The equation of state of the two-orbital Kanamori model on the square lattice with flux π

Spin-½ electrons move on an infinite two-dimensional lattice with sites A and B in each cell. Each site i also has a second orbital, labelled i′. Each cell's bonds, with the far end's cell offset in brackets, are of two types:
  α: A–B, B–A(1,0), with t = 1, t′ = 0.2
  β: A–A(0,1), with t = 1, t′ = 0.2; B–B(0,1), with t = −1, t′ = −0.2
Each site has four bonds.

  H = Σ_bonds [−t T_ij − t′ T_i′j′] + Σ_sites [U d_i + U₂ d_i′ + U′ n_i n_i′ − J_H(2 S_i·S_i′ + (1/2) n_i n_i′ − P_ii′)],

with T_ij = Σ_σ (c†_iσ c_jσ + h.c.), n_i = n_i↑ + n_i↓, d_i = n_i↑ n_i↓, S_i the spin at i and P_ij = c†_i↑ c†_i↓ c_j↓ c_j↑ + h.c. Here U = 4, U₂ = 4, U′ = 2 and J_H = 1. Let e(n) be the ground-state energy per site at n electrons per site. What do bounds on it prove about the chemical potential, the charge gap at n = 5/2 and phase separation?

Bounds are rounded outwards (lower ones down, upper ones up), and the lines' intercepts down; a tiny safety margin can shift even round values. Percentages come from the printed numbers.

Lower bounds come from Anderson's argument. In a symmetry-averaged state equivalent terms have equal means, so one cell of H − μ Σ (n_i + n_i′) has the same mean as any cluster operator h with the same total coefficient for each type of term. That mean is at least the lowest level of h over all particle numbers, or the sum of these if several clusters share h. All sites are equivalent. Symmetries may change signs of c, so within a type a hopping on a bond of opposite t counts with a minus sign. The coefficients are optimized on the sites A00 B00 (I) and A00 A01 (II), and then on A00 B00 B01 A10, there with T_ij and S_i·S_j allowed on further pairs, in 12 s a point. Sites are named by position, so B10 is site B of cell (1,0). Upper bounds are from mean-field states or strips in matrix-product states of bond dimension up to 64. The gap between the two is given relative to the energy that the upper bound gains over uncorrelated sites, filled at random so as to minimize just the on-site terms.

At n = 5/2, with sites numbered from 1 as listed, the coefficients on two sites, at μ = 5.34, round to
  h on I = −2 T_12 − 0.4 T_1′2′ + (P_11′ + P_22′)/2 − 2(S_1·S_1′ + S_2·S_2′)/2 + 4(d_1 + d_2)/2 + 4(d_1′ + d_2′)/2 + 1.5(n_1 n_1′ + n_2 n_2′)/2 − 5.34(n_1 + n_2)/2 − 5.34(n_1′ + n_2′)/2.
  h on II = −2 T_12 − 0.4 T_1′2′ + (P_11′ + P_22′)/2 − 2(S_1·S_1′ + S_2·S_2′)/2 + 4(d_1 + d_2)/2 + 4(d_1′ + d_2′)/2 + 1.5(n_1 n_1′ + n_2 n_2′)/2 − 5.34(n_1 + n_2)/2 − 5.34(n_1′ + n_2′)/2.
With 0, 1, 2, … electrons the lowest levels are about 0.00, −4.67, −8.48, −10.86, −12.694, −12.696, −12.16, −10.19, −7.36 on I; 0.00, −4.67, −8.48, −10.86, −12.694, −12.696, −12.16, −10.19, −7.36 on II. The proved minima give e ≥ [−12.6963 − 12.6963 + 5.34 × 5]/2 ≥ 0.653.

The table's other lower bounds, including all those on 4 sites, come from separate certificates that are not shown. Unless stated otherwise, what follows uses the better lower bound in each row. Each certificate holds at every density, as a line of slope μ below e(n).
n | lower bound, 2 sites | lower bound, 4 sites | upper bound | uncorrelated sites | gap | the better bound's line
1/4 | −1.001 | −1.001 | −0.589 | 0 | 70% | −0.001 − 4n
1/2 | −2.001 | −1.814 | −0.967 | 0 | 88% | −1.211 − 1.207n
1 | −3.143 | −1.909 | −0.962 | 0 | 98% | −2.322 + 0.413n
3/2 | −2.847 | −1.468 | −0.496 | 0.500 | 98% | −3.594 + 1.417n
2 | −2.015 | −0.414 | 0.223 | 1.000 | 82% | −7.412 + 3.499n
5/2 | 0.653 | 2.032 | 3.004 | 4.000 | 98% | −11.918 + 5.58n
3 | 3.857 | 5.091 | 6.038 | 7.000 | 98% | −14.673 + 6.588n
13/4 | 6.178 | 6.806 | 7.673 | 8.750 | 81% | −15.805 + 6.957n
7/2 | 8.499 | 8.686 | 9.533 | 10.500 | 88% | −23.812 + 9.285n
Exactly, e(0) = 0 and e(4) = 14.

Since e is convex, its slopes on either side of n lie between those of any chords to a lower and a higher density. The best chords give:
  n = 1/4: μ ≥ (−1.001 − 0)/0.25 ≥ −4.01 and μ ≤ (−0.962 + 1.001)/0.75 ≤ 0.06
  n = 1/2: μ ≥ (−1.814 − 0)/0.5 ≥ −3.63 and μ ≤ (−0.496 + 1.814) ≤ 1.32
  n = 1: μ ≥ (−1.909 + 0.589)/0.75 ≥ −1.76 and μ ≤ (0.223 + 1.909) ≤ 2.14
  n = 3/2: μ ≥ (−1.468 + 0.967) ≥ −0.51 and μ ≤ (0.223 + 1.468)/0.5 ≤ 3.39
  n = 2: μ ≥ (−0.414 + 0.962) ≥ 0.54 and μ ≤ (6.038 + 0.414) ≤ 6.46
  n = 5/2: μ ≥ (2.032 − 0.223)/0.5 ≥ 3.61 and μ ≤ (9.533 − 2.032) ≤ 7.51
  n = 3: μ ≥ (5.091 − 0.223) ≥ 4.86 and μ ≤ (9.533 − 5.091)/0.5 ≤ 8.89
  n = 13/4: μ ≥ (6.806 − 0.223)/1.25 ≥ 5.26 and μ ≤ (14 − 6.806)/0.75 ≤ 9.60
  n = 7/2: μ ≥ (8.686 − 3.004) ≥ 5.68 and μ ≤ (14 − 8.686)/0.5 ≤ 10.63
The charge gap at n = 5/2, the jump of the slope, is at most 7.51 − 3.61 = 3.9. Chords cannot show that it is positive.

If two densities coexist, e is linear between them. That rules out these pairs, and any that enclose them:
  0 and 1: mixed with weights 3/4 and 1/4, they have energy at least −0.478, but e(1/4) ≤ −0.589;
  1/4 and 2: mixed with weights 4/7 and 3/7, they have energy at least −0.750, but e(1) ≤ −0.962;
  3/2 and 5/2: mixed with weights 1/2 and 1/2, they have energy at least 0.282, but e(2) ≤ 0.223;
  3 and 4: mixed with weights 1/2 and 1/2, they have energy at least 9.545, but e(7/2) ≤ 9.533.

At a given μ the density minimizes e − μn. A line a + sn and a trial value Φ of e − μn then require a + (s − μ)n ≤ Φ.
  At μ = −1.5 the state with n = 1/2 reaches −0.217, so n ≥ (−0.217 + 0.001)/(−4 + 1.5) ≥ 0.08 and n ≤ (−0.217 + 2.322)/(0.413 + 1.5) ≤ 1.11.
  At μ = 1.5 the state with n = 2 reaches −2.777, so n ≥ (−2.777 + 1.211)/(−1.207 − 1.5) ≥ 0.57 and n ≤ (−2.777 + 11.918)/(5.58 − 1.5) ≤ 2.25.
  At μ = 4 the state with n = 2 reaches −7.777, so n ≥ (−7.777 + 3.594)/(1.417 − 4) ≥ 1.61 and n ≤ (−7.777 + 11.918)/(5.58 − 4) ≤ 2.63.
  At μ = 6.5 the state with n = 3 reaches −13.462, so n ≥ (−13.462 + 7.412)/(3.499 − 6.5) ≥ 2.01 and n ≤ (−13.462 + 23.812)/(9.285 − 6.5) ≤ 3.72.